Electron capture from B⁴⁺ (n = 3) into N⁶⁺ (n = 4)

An electron in ℝ³ has H = −½Δ − 7/r_A − 5/r_B in atomic units, with A and B fixed R apart. In ξ = (r_A+r_B)/R and η = (r_B−r_A)/R, the level 5gπ of NB¹¹⁺ has axial angular momentum m = 1, no node in ξ and 3 nodes in η, and 6hπ has one more in η (the names are those of the united atom). How close do their energies E come for 10 ≤ R ≤ 15?

Bounds are rounded outwards (lower ones down, upper ones up). Percentages and the tables' bounds on the gap come from the printed numbers.

A's n = 4 parabolic state with n₁ = 0, n₂ = 2 has E ≈ −49/32 − 5/R − 60/(7R²) − 360/(49R³), and B's n = 3 state with n₂ = 1 has E ≈ −25/18 − 7/R − 63/(10R²) + 63/(25R³). To order 1/R these uncertified curves meet at 2/(41/288) = 14.0, and with all their terms at 12.3. Their combinations have 2 + 1 = 3 or 4 nodes in η.

With E = −2p²/R², 2r_Ar_B(H−E) is the sum of X = −∂(ξ²−1)∂ + 1/(ξ²−1) + p²(ξ²−1) − 12Rξ on ξ > 1 and Y = −∂(1−η²)∂ + 1/(1−η²) + p²(1−η²) − 2Rη on |η| < 1. Both levels use X's lowest eigenvalue α, with Y's fourth or fifth β. Those never coincide, so 5gπ and 6hπ can't cross. As α + β grows with p and vanishes at a level, the level is above a trial energy exactly when α + β > 0 there. On Laguerre and Legendre series, X and Y are diagonal plus a sum of squares. Dropping the squares beyond a cut gives exact floors under α and β, and zeroing the coefficients beyond it gives ceilings.
At R = 12.33 and p = 12.33, 5gπ has α ≤ −109.560 and β ≤ 109.553, so α + β ≤ −0.007, and 6hπ has α ≥ −109.561 and β ≥ 109.585, so α + β ≥ 0.024. In Y, 152.0(1−η²) − 24.66η crests at η = −0.08 with the value 153.0, 43.4 above 5gπ's β ≈ 109.6, so the electron has to tunnel from B to A.

At 12.33, cuts at N Laguerre and L Legendre terms give:
N | L | 5gπ | 6hπ | apart by at least | time
2 | 10 | [−2.29, −1.98] | [−2.21, −1.90] | overlap | 10 ms
2 | 12 | [−2.14, −1.99] | [−2.02, −1.98] | overlap | 10 ms
2 | 14 | [−2.016, −1.999] | [−2.008, −1.997] | overlap | 10 ms
3 | 16 | [−2.00043, −2.00015] | [−1.99967, −1.99943] | 0.00048 | 10 ms
3 | 18 | [−2.000203, −2.000171] | [−1.999493, −1.999460] | 0.000678 | 20 ms
4 | 20 | [−2.000174, −2.000173] | [−1.999464, −1.999463] | 0.000709 | 20 ms

From 10 to 15 the two trade places. The last column has each one's probability (uncertified) of being on B's side of the crest in Y's potential.
R | 5gπ | 6hπ | gap ≤ | on B
10 | [−2.159, −2.158] | [−2.132, −2.131] | 0.028 | 0.95, 0.05
12.2 | [−2.0070, −2.0069] | [−2.0056, −2.0055] | 0.0015 | 0.91, 0.09
12.28 | [−2.00271, −2.00270] | [−2.00184, −2.00183] | 0.00088 | 0.75, 0.25
12.33 | [−2.0001739, −2.0001738] | [−1.9994631, −1.9994630] | 0.000711 | 0.48, 0.52
12.4 | [−1.99690, −1.99689] | [−1.99595, −1.99594] | 0.00096 | 0.13, 0.87
12.5 | [−1.9926, −1.9925] | [−1.9908, −1.9907] | 0.0019 | 0.03, 0.97
15 | [−1.906, −1.905] | [−1.885, −1.884] | 0.022 | <0.01, >0.99

A table says nothing between its rows, but the product RE falls as R grows, by the virial theorem. So on a stretch [x, y] the gap is at least (y × 6hπ's floor at y − x × 5gπ's ceiling at x)/y. For instance,
on [14.83, 15], (14.83×1.91 − 15×1.885)/15 ≥ 0.00335;
on [14.67, 14.83], (14.67×1.915 − 14.83×1.891)/14.83 ≥ 0.00333;
on [14.52, 14.67], (14.52×1.919 − 14.67×1.896)/14.67 ≥ 0.00337;
on [12.3308, 12.3329], (12.3308×2.00013 − 12.3329×1.99933)/12.3329 ≥ 0.000459;
on [12.3287, 12.3308], (12.3287×2.00023 − 12.3308×1.99943)/12.3308 ≥ 0.000459;
on [12.3265, 12.3287], (12.3265×2.00034 − 12.3287×1.99953)/12.3287 ≥ 0.000453;
on [10.12, 10.26], (10.12×2.148 − 10.26×2.114)/10.26 ≥ 0.00469;
on [10, 10.12], (10×2.158 − 10.12×2.123)/10.12 ≥ 0.00941.
171 stretches prove a gap of at least 0.000400, 313 stretches (10 s) prove 0.000650, and 651 stretches (15 s) prove 0.000700. So the least gap is in [0.000700, 0.000711], which fixes it to 1.6%; its top end is 0.051% of B⁴⁺'s n = 3 binding energy.

The slopes of the two series differ by 2/R² − 4.54/R³ − 29.6/R⁴ = 0.00949 at R = 12.3. With that, Landau–Zener theory (no bound) gives even odds of capture in one passage at the radial speed π(0.000711)²/(2 ln 2 × 0.00949) = 0.00012.